Boundary terms in a cluster bound for the extended Hubbard model of polythienoacene

An infinite chain of C2S units is modelled by one π orbital on each of the sites A, B (carbon); C (sulfur). Each cell's bonds, with the far end's cell offset in brackets, are of three types:
  α: A–B, with t = 2.6
  β: B–A(1), with t = 2.2
  γ: A–C, C–B(1), with t = 1.7
Coordination numbers are 3 for A and B, and 2 for C.

  H = Σ_bonds [−t T_ij + V q_i q_j] + Σ_sites (U/2) q_i²,

with T_ij = Σ_σ (c†_iσ c_jσ + h.c.) and q_i = n_i − Z_i. Here V = 1 and U = 5; Z = 1 on A and B; Z = 2 on C. Energies are in eV. There are n = 4/3 electrons per site, or 4 per cell, and e is the ground-state energy per site.

Take the cluster B0 C0 A1 B1 C1 A2, with sites numbered 1 to 6 in that order. Sites are named by position, so B1 is site B of cell 1. Which equalities between the means of equivalent operators raise its lower bound on e most, starting from equal weights?

Bounds are rounded outwards (lower ones down, upper ones up). Gaps and percentages come from the printed numbers.

Averaging a ground state over the lattice's symmetries keeps its energy and gives equivalent terms equal means. The equivalent sites are A ~ B. So if a cluster operator h has the same total coefficient, for each type of term, as one cell of H − μ Σ q_i, then 3e = ⟨h⟩, which is at least the lowest level λ of h over all sectors of particle number and Sᶻ. Each bound has its own best μ, and a cluster's means refer to a mixture of the lowest states of h with the right density. The cluster has the bonds α 34, β 13 46, γ 24 35. Equal weights give
  h = −2.6 T_34 − 1.1(T_13 + T_46) − 1.7(T_24 + T_35) + 1.25(q_1² + q_2² + q_3² + q_4² + q_5² + q_6²) + (q_2 q_4 + q_3 q_4 + q_3 q_5) + 0.5(q_1 q_3 + q_4 q_6) − μ[0.5(q_1 + q_2 + q_3 + q_4 + q_5 + q_6)],
and e ≥ −2.2648 at μ ≈ 0.00. The largest sector has 400 states. Some of the means that should agree are (uncertified)
  q_1² 0.251, q_3² 0.453;
  q_1 0.145, q_3 0.045.

Upper bounds come from trial states. Uncorrelated sites, filled at random so as to minimize just the on-site terms, have energy 0. A Hartree–Fock state with no appreciable local spins and about equal densities on equivalent sites gives e ≤ −1.8150. Matrix-product states of bond dimension 16, 40 and 100 give e ≤ −1.8767, −1.8908 and −1.8913. A gap is the distance from a lower bound to −1.8913, relative to the energy 1.8913 gained over the uncorrelated sites.

If operators F and G are equivalent in the lattice, a multiple of F − G may be added to h, and the best one forces ⟨F⟩ = ⟨G⟩. Below, operators are averaged over the permutations generated by (1 6)(2 5)(3 4). We write X_ij = Σ_σ (c†_iσ c_jσ + h.c.)(n_i,−σ − ½) and Y_ij = Σ_σ (c†_iσ c_jσ + h.c.)(n_i,−σ − n_j,−σ)². For the five types of operator whose means disagree most, among simple ones on up to three orbitals, imposing just the most violated relation gives
  q_3² − q_1², with mean 0.202: e ≥ −2.2061;
  X_13 − X_31, with mean 0.172: e ≥ −2.2409;
  Y_12 − Y_23, with mean 0.153: e ≥ −2.2447;
  q_1² T_23 − q_3² T_12, with mean 0.128: e ≥ −2.2487;
  X_32 − X_12, with mean 0.128: e ≥ −2.2281.
Each step below makes such trials and keeps the best, reoptimizing all coefficients. An arrow is a translation, and ~ another symmetry.
step | F | G | their sites | ⟨F⟩, ⟨G⟩ before | both after | lower bound | its rise as a share of the starting gap
1 | q_3² | q_1² | A1 ~ B0 | 0.453, 0.251 | 0.425 | −2.2061 | 16%
2 | q_1 | q_3 | B0 ~ A1 | 0.246, −0.005 | 0.091 | −2.1603 | 12%
3 | Y_12 | Y_23 | B0 C0 ~ C0 A1 | −0.110, −0.169 | −0.142 | −2.1570 | 0.9%
4 | X_13 | X_31 | B0 A1 ~ A1 B0 | 0.073, 0.058 | 0.065 | −2.1563 | 0.2%
5 | q_3 T_12 | q_1 T_23 | A1 B0 C0 ~ B0 C0 A1 | 0.053, 0.039 | 0.048 | −2.1561 | 0.1%
6 | X_23 | X_21 | C0 A1 ~ C0 B0 | −0.127, −0.134 | −0.130 | −2.1559 | 0.1%

Steps 3, 4, 5 and 6 bring in operators that h did not contain. Rounded to three decimals, the final certificate, at μ = 0.726, adds to h
  1.848(q_3² − q_1²) + 0.907(q_1 − q_3) + 0.367(Y_12 − Y_23) + 0.286(X_13 − X_31) + 0.172(q_3 T_12 − q_1 T_23) + 0.139(X_23 − X_21).
With 0, 1, 2, … electrons the lowest levels are about 23.90, 14.10, 5.98, 1.03, −3.12, −4.99, −6.26, −6.462, −6.468, −5.59, −4.59, −0.54, 5.55. The proved minimum gives e ≥ −6.4677/3 = −2.1559.

Optimizing the weights of H's terms imposes 2 relations and gives −2.1603. Whole families, with S_i the spin at i, P_ij = c†_i↑ c†_i↓ c_j↓ c_j↑ + h.c., S_ij = ½ c†_i σ c_j + h.c. (σ being the Pauli matrices) and R_kij = c†_k↑ c†_k↓ (c_i↓ c_j↑ + c_j↓ c_i↑) + h.c., add to that:
family | more relations | lower bound | share of that gap closed
+ Y_ij | 1 | −2.1570 | 1.2%
+ S_k·S_ij | 1 | −2.1574 | 1.1%
+ T_ij | 1 | −2.1578 | 0.9%
+ X_ij | 3 | −2.1578 | 0.9%
+ S_i·S_j | 1 | −2.1579 | 0.9%
+ q_k T_ij | 1 | −2.1591 | 0.4%
+ q_k² T_ij | 1 | −2.1593 | 0.4%
+ q_i q_j² | 3 | −2.1595 | 0.3%
+ P_ij | 1 | −2.1596 | 0.3%
+ R_kij | 1 | −2.1597 | 0.2%
+ q_k² S_i·S_j | 1 | −2.1597 | 0.2%
+ q_i² q_j² | 1 | −2.1601 | 0.1%
+ q_i q_j | 1 | −2.1601 | 0.1%
+ the families on up to two orbitals together | 12 | −2.1556 | 1.7%
+ the families on up to three orbitals together | 18 | −2.1556 | 1.7%
The first eight families' largest mismatches at the optimized weights are Y_12 −0.110 against Y_23 −0.169; S_3·S_12 0.100 against S_1·S_23 0.069; T_12 −0.262 against T_23 −0.351; X_21 −0.117 against X_23 −0.149; S_1·S_2 −0.001 against S_2·S_3 −0.014; q_3 T_12 0.064 against q_1 T_23 0.033; q_3² T_12 −0.106 against q_1² T_23 −0.136; q_1 q_3² 0.023 against q_3 q_1² 0.016.
The family q_k S_i·S_j, with one relation, gains next to nothing alone and has no row. The last row took 0.3 s from a warm start, and the six chosen relations reach 99.7% of its gain over their starting point.

The gap 0.2643 of the best bound splits among the terms of H by the difference of their uncertified means:
term | coefficient per site | mean in the bound | in the best trial state | part of the gap
q_i² on A and B | 5/3 | 0.42076 | 0.40700 | −0.0229
q_i² on C | 5/6 | 0.19888 | 0.19836 | −0.0004
T_ij on α bonds | −13/15 | 1.23002 | 1.42879 | −0.1723
q_i q_j on α bonds | 1/3 | −0.16149 | −0.19920 | −0.0126
T_ij on β bonds | −11/15 | 1.26639 | 0.84975 | 0.3055
q_i q_j on β bonds | 1/3 | −0.16219 | −0.08585 | 0.0254
T_ij on γ bonds | −17/15 | 0.75897 | 0.64266 | 0.1318
q_i q_j on γ bonds | 2/3 | −0.08960 | −0.07531 | 0.0095
These approximate parts add up to 0.2640.

Result: −2.1556 ≤ e ≤ −1.8913 eV, a gap of 14%. The lower bound comes from adding the families on up to two orbitals together, by a separate certificate that is not shown. The best mean-field energy found, −1.8150, is too high by 0.0763 to 0.3406.